Staging in an intercalation compound, with V₁, V₂, V₃, V₄, W and μ

Each gallery of an infinite layered host is empty or full, n = 0 or 1. The energy is the sum over i of w = V₁nᵢ₋₁nᵢ + V₂nᵢ₋₂nᵢ + V₃nᵢ₋₃nᵢ + V₄nᵢ₋₄nᵢ + Wnᵢ₋₂nᵢ₋₁nᵢ − μnᵢ. Bound the least energy per gallery, E₀, over all sequences, for (V₁, V₂, V₃, V₄, W, μ) = (2, 1, 3, 3, −2, 2), (−2, 2, 1, 3, 2, 9) and (4, 1, 1, −4, 1, 9).

A sequence is a walk v → v′ on 16 states, the last four symbols, and w(x) is the cost of appending x. For any function u, u(v′) − u(v) telescopes, so E₀ ≥ min [w + u(v′) − u(v)] over all steps. Any cycle's mean cost is an upper bound, and the best u reaches the minimum mean cycle.

For (2, 1, 3, 3, −2, 2), no step is cheaper than appending 1 to 0000, so E₀ ≥ −2.

v | w(0) | w(1)
0000 | 0 | −2
0001 | 0 | 0
0010 | 0 | −1
0011 | 0 | −1
0100 | 0 | 1
0101 | 0 | 3
0110 | 0 | 2
0111 | 0 | 2
1000 | 0 | 1
1001 | 0 | 3
1010 | 0 | 2
1011 | 0 | 2
1100 | 0 | 4
1101 | 0 | 6
1110 | 0 | 5
1111 | 0 | 5

Write the state as abde. A linear program finds the best polynomial u of each degree.
Karp's algorithm finds the cycle (0000101), which gives E₀ ≤ −3/7. Gaps are relative to the full range of the energy per gallery, from the minimum to the maximum mean cycle, 38/7.
Degree 1, 4 coefficients: u = e gives E₀ ≥ −1, a gap of 11%.
Degree 2, 10 coefficients: u = (3a + 3b + 4d + 7e − ad − 15ae − be − 7de)/5 gives E₀ ≥ −3/5, a gap of 3.2%.
Degree 3, 14 coefficients: u = (3a + 6b + 8d + 11e − 3ab − 2ad − 18ae − 9bd − 5be − 11de + 6abd + 12bde)/7 gives E₀ ≥ −3/7. Then no excess Δ = w + u(v′) − u(v) + 3/7 is negative:

v | u | Δ(0) | Δ(1)
0000 | 0 | 3/7 | 0
0001 | 11/7 | 0 | 0
0010 | 8/7 | 1/7 | 0
0011 | 8/7 | 0 | 0
0100 | 6/7 | 0 | 0
0101 | 12/7 | 0 | 3/7
0110 | 5/7 | 4/7 | 6/7
0111 | 12/7 | 0 | 3/7
1000 | 3/7 | 0 | 18/7
1001 | −4/7 | 15/7 | 36/7
1010 | 9/7 | 0 | 20/7
1011 | −9/7 | 17/7 | 38/7
1100 | 6/7 | 0 | 3
1101 | −6/7 | 18/7 | 6
1110 | 9/7 | 0 | 23/7
1111 | −2/7 | 2 | 38/7

Δ vanishes along 0101 → 1010 → 0100 → 1000 → 0000 → 0001 → 0010 → 0101, which repeats (0000101), with spacings 5 and 2, so E₀ = (V₂ − 2μ)/7 = −3/7. Other cycles, such as (0000111), have no excess either. In all, 12 steps on 11 states lie on such cycles. The largest eigenvalue of their adjacency matrix is the root 1.1041 of x⁷ − 2, whose logarithm, 0.099, is the residual entropy per gallery. Now vary μ alone. As E₀ is concave, certificates at the crossings and limits (not shown) prove the whole table.

a ground state | E₀ | range
(0) | 0 | μ ≤ 0
(00001) | −μ/5 | 0 ≤ μ ≤ 5/3
(0000101) | (1 − 2μ)/7 | 5/3 ≤ μ ≤ 2
(0000111) | (3 − 3μ)/7 | 2 ≤ μ ≤ 25/4
(00001111) | (7 − 4μ)/8 | 25/4 ≤ μ ≤ 31/4
(0001111) | (10 − 4μ)/7 | 31/4 ≤ μ ≤ 13
(1) | 7 − μ | μ ≥ 13

For (−2, 2, 1, 3, 2, 9), no step is cheaper than appending 1 to 0001, so E₀ ≥ −2 − 9 = −11.

v | w(0) | w(1)
0000 | 0 | −9
0001 | 0 | −11
0010 | 0 | −7
0011 | 0 | −7
0100 | 0 | −8
0101 | 0 | −10
0110 | 0 | −6
0111 | 0 | −6
1000 | 0 | −6
1001 | 0 | −8
1010 | 0 | −4
1011 | 0 | −4
1100 | 0 | −5
1101 | 0 | −7
1110 | 0 | −3
1111 | 0 | −3

Karp's algorithm finds the cycle (011), which gives E₀ ≤ −13/3. Gaps are relative to the full range, 13/3.
Degree 1, 4 coefficients: u = (a + 3b + 11d + 11e)/2 gives E₀ ≥ −11/2, a gap of 27%.
Degree 2, 10 coefficients: u = (12a + 12b + 17d + 17e − 4ad − 3ae − 4be + 3de)/3 gives E₀ ≥ −13/3. Then no excess Δ = w + u(v′) − u(v) + 13/3 is negative:

v | u | Δ(0) | Δ(1)
0000 | 0 | 13/3 | 1
0001 | 17/3 | 13/3 | 0
0010 | 17/3 | 8/3 | 0
0011 | 37/3 | 5/3 | 0
0100 | 4 | 13/3 | 1
0101 | 25/3 | 13/3 | 0
0110 | 29/3 | 8/3 | 0
0111 | 15 | 5/3 | 0
1000 | 4 | 1/3 | 0
1001 | 26/3 | 4/3 | 0
1010 | 25/3 | 0 | 1/3
1011 | 14 | 0 | 4/3
1100 | 8 | 1/3 | 0
1101 | 34/3 | 4/3 | 0
1110 | 37/3 | 0 | 1/3
1111 | 50/3 | 0 | 4/3

Δ vanishes along 1011 → 0110 → 1101 → 1011, which repeats (011), with spacings 2 and 1, so E₀ = (V₁ + V₂ + 2V₃ + V₄ − 2μ)/3 = −13/3. The only other such cycle, (001111), shares no state with it, so there is no residual entropy. Now vary μ alone.

a ground state | E₀ | range
(0) | 0 | μ ≤ −1
(000011) | (−1 − μ)/3 | −1 ≤ μ ≤ 7/2
(0000111) | −3μ/7 | 7/2 ≤ μ ≤ 21/4
(00001111) | (3 − 4μ)/8 | 21/4 ≤ μ ≤ 27/4
(0001111) | (6 − 4μ)/7 | 27/4 ≤ μ ≤ 17/2
(011) | (5 − 2μ)/3 | 17/2 ≤ μ ≤ 23/2
(01111) | (16 − 4μ)/5 | 23/2 ≤ μ ≤ 14
(1) | 6 − μ | μ ≥ 14

For (4, 1, 1, −4, 1, 9), no step is cheaper than appending 1 to 1000, so E₀ ≥ −4 − 9 = −13.

v | w(0) | w(1)
0000 | 0 | −9
0001 | 0 | −5
0010 | 0 | −8
0011 | 0 | −3
0100 | 0 | −8
0101 | 0 | −4
0110 | 0 | −7
0111 | 0 | −2
1000 | 0 | −13
1001 | 0 | −9
1010 | 0 | −12
1011 | 0 | −7
1100 | 0 | −12
1101 | 0 | −8
1110 | 0 | −11
1111 | 0 | −6

Karp's algorithm finds the cycle (0111), which gives E₀ ≤ −13/2. Gaps are relative to the full range, 13/2.
Degree 1, 4 coefficients: u = (13e − 7a − 4b)/3 gives E₀ ≥ −20/3, a gap of 2.6%.
Degree 2, 10 coefficients: u = (10e + ab + ad − 5a − 3b)/2 gives E₀ ≥ −13/2. Then no excess Δ = w + u(v′) − u(v) + 13/2 is negative:

v | u | Δ(0) | Δ(1)
0000 | 0 | 13/2 | 5/2
0001 | 5 | 3/2 | 3/2
0010 | 0 | 5 | 2
0011 | 5 | 0 | 2
0100 | −3/2 | 11/2 | 5/2
0101 | 7/2 | 1 | 2
0110 | −3/2 | 9/2 | 5/2
0111 | 7/2 | 0 | 3
1000 | −5/2 | 9 | 1
1001 | 5/2 | 4 | 0
1010 | −2 | 7 | 0
1011 | 3 | 2 | 0
1100 | −7/2 | 15/2 | 1/2
1101 | 3/2 | 3 | 0
1110 | −3 | 6 | 0
1111 | 2 | 3/2 | 1/2

Δ vanishes along 0111 → 1110 → 1101 → 1011 → 0111, which repeats (0111), with spacings 2, 1 and 1, so E₀ = (2V₁ + 2V₂ + 2V₃ + 3V₄ + W − 3μ)/4 = −13/2. No other cycle ties. A cheapest fault, …(0111) 10111 (0111)…, pays 3 on 0111 → 1111 and 3/2 on 1111 → 1110, or 9/2 in all. Now vary V₄ alone.

a ground state | E₀ | range
(1) | V₄ − 2 | V₄ ≤ −6
(0111) | (3V₄ − 14)/4 | −6 ≤ V₄ ≤ −2
(01) | (V₄ − 8)/2 | −2 ≤ V₄ ≤ 2/3
(01011) | (V₄ − 19)/5 | 2/3 ≤ V₄ ≤ 17/8
(00101101) | −27/8 | V₄ ≥ 17/8